Two-sided bounds for a Dirac particle in a Woods–Saxon well

In the continuum in two dimensions (ħ = c = 1, unit mass), the radial Dirac equations are G′ + κG/r = (1 + E − V)F and F′ − κF/r = (1 − E + V)G, with V = −2/(1 + e^(r − 3)). Bound the lowest level above −1 for κ = −1/2, κ = −3/2 and κ = 1/2. Errors are relative to the binding energy 1 − E.

Bounds are rounded outwards (lower ones down, upper ones up). Errors come from the printed numbers.

Eliminating F shows that Q = ∫[(G′ + κG/r)²/(1 + E − V) + (1 − E + V)G²] dr vanishes on an eigenfunction. Its denominator is positive for E > −1, as V ≤ 0. Completing the square with any guess y(r) for −F/G gives Q ≥ ∫(1 + y²)(L − E)G² dr, where L = V + (1 − y² + y′ − 2κy/r)/(1 + y²). So E ≥ inf L. Since Q falls as E rises, any G with Q < 0 at a trial energy under 1 puts a level below it (Talman's minimax). Averages are taken in G². From a simple start, and with coefficients from convex optimization, each step adds the term that does best and can be rounded and proved in interval arithmetic, with near ties going to the shorter formula. A few of the others, picked by rank, are compared with it, using unrounded and uncertified optima. The tables give L at a few radii, the lower bound's error, and the time to round and prove it. Errors are measured from the middle of a validated node count's interval.

Take κ = −1/2.
1. With y = 0.2, L = V + (0.96 + 0.2/r)/1.04 ≥ −0.65, tightest at r ≈ 0.97.
2. Adding r/√(25 + r²) removes 87% of the error. That gain would be 94% as large with e^(−0.2r) and 33% with 1/(0.5 + r). The constant drops out. With y = 1.14r/√(25 + r²), y′ + y/r = 1.14(50 + r²)/(25 + r²)^(3/2) and L ≥ −0.451, tightest at r ≈ 0 and 1.5.
A node count gives −0.420072 < E < −0.420071.
step | L(0.1) | L(0.59) | L(1.2) | L(2.1) | L(4) | error | time
1 | 0.95 | −0.59 | −0.63 | −0.41 | 0.43 | 16% | 20 ms
2 | −0.441 | −0.428 | −0.446 | −0.423 | −0.021 | 2.2% | 80 ms
G = √r e^(−0.75r) has ⟨V⟩ ≈ −1.61936 and ⟨0.75²/(0.638 − V)⟩ ≈ 0.25721, whose sum is below −1.362, so E ≤ −0.362 (4.1%). G = √r e^(−1.77√(r² + 9)) has ⟨V⟩ ≈ −1.6651052 and ⟨(1.77r/√(9 + r²))²/(0.58012 − V)⟩ ≈ 0.2452242, whose sum is below −1.41988, so E ≤ −0.41988 (0.013%). The Schrödinger equation gives about −0.420325, rest mass included, which only the node count excludes.

Take κ = −3/2.
1. With y = 0.4, L = V + (0.84 + 1.2/r)/1.16 ≥ −0.24, tightest at r ≈ 1.7.
2. Adding r/√(25 + r²) removes 76% of the error. That gain would be 97% as large with r e^(−r). The constant drops out. With y = 1.08r/√(25 + r²), y′ + 3y/r = 1.08(100 + 3r²)/(25 + r²)^(3/2) and L ≥ −0.077, tightest at r ≈ 1.8 and ∞.
A node count gives −0.025605 < E < −0.025604.
step | L(0.5) | L(1.2) | L(1.9) | L(2.7) | L(4) | error | time
1 | 0.94 | −0.13 | −0.23 | −0.04 | 0.44 | 21% | 20 ms
2 | −0.023 | −0.057 | −0.075 | 0.002 | 0.255 | 5.0% | 70 ms
G = r^(3/2) e^(−r) has ⟨V⟩ ≈ −1.40796 and ⟨1²/(1.019 − V)⟩ ≈ 0.42606, whose sum is below −0.981, so E ≤ 0.019 (4.3%). G = r^(3/2) e^(−1.96√(r² + 9)) has ⟨V⟩ ≈ −1.4828663 and ⟨(1.96r/√(9 + r²))²/(0.97478 − V)⟩ ≈ 0.4576381, whose sum is below −1.02522, so E ≤ −0.02522 (0.037%).

Take κ = 1/2.
1. With y = −0.76/r + 0.3, y′ − y/r = 1.52/r² − 0.3/r and L ≥ −0.28, tightest at r ≈ 0 and 1.7.
2. Adding r/√(25 + r²) removes 88% of the error. That gain would be 91% as large with r/(25 + r²). With y = −0.66/r − 0.116 + 1.226r/√(25 + r²), y′ − y/r = 1.32/r² + 0.116/r − 1.226r²/(25 + r²)^(3/2) and L ≥ −0.106, tightest at r ≈ 0.71, 2.1 and ∞.
3. Adding r/(5 + r) removes 35% of the error. That gain would be 63% as large with 1/(2 + r). With y = −0.71/r + 0.08 + 3.5r/√(25 + r²) − 3.516r/(5 + r), y′ − y/r = 1.42/r² − 0.08/r − 3.5r²/(25 + r²)^(3/2) + 3.516r/(5 + r)² and L ≥ −0.098, tightest at r ≈ 0.95 and 2.3.
A node count gives −0.082949 < E < −0.082948.
step | L(0.3) | L(0.95) | L(1.7) | L(2.6) | L(4) | error | time
1 | 0.11 | −0.08 | −0.27 | −0.09 | 0.46 | 18% | 0.1 s
2 | −0.046 | −0.100 | −0.100 | −0.085 | 0.111 | 2.1% | 0.2 s
3 | −0.035 | −0.098 | −0.089 | −0.093 | 0.051 | 1.4% | 0.3 s
G = r^(3/2) e^(−r) has ⟨V⟩ ≈ −1.40796 and ⟨(2/r − 1)²/(0.961 − V)⟩ ≈ 0.36884, whose sum is below −1.039, so E ≤ −0.039 (4.1%). G = r^(3/2) e^(−2.35√(r² + 16)) has ⟨V⟩ ≈ −1.4752217 and ⟨(2/r − 2.35r/√(16 + r²))²/(0.91774 − V)⟩ ≈ 0.3929574, whose sum is below −1.08226, so E ≤ −0.08226 (0.064%).

Without the node counts, the best bounds above put E(−3/2) − E(−1/2) between 0.342 and 0.426, and E(1/2) − E(−3/2) between −0.073 and −0.005, which fixes the sign of this spin–orbit splitting.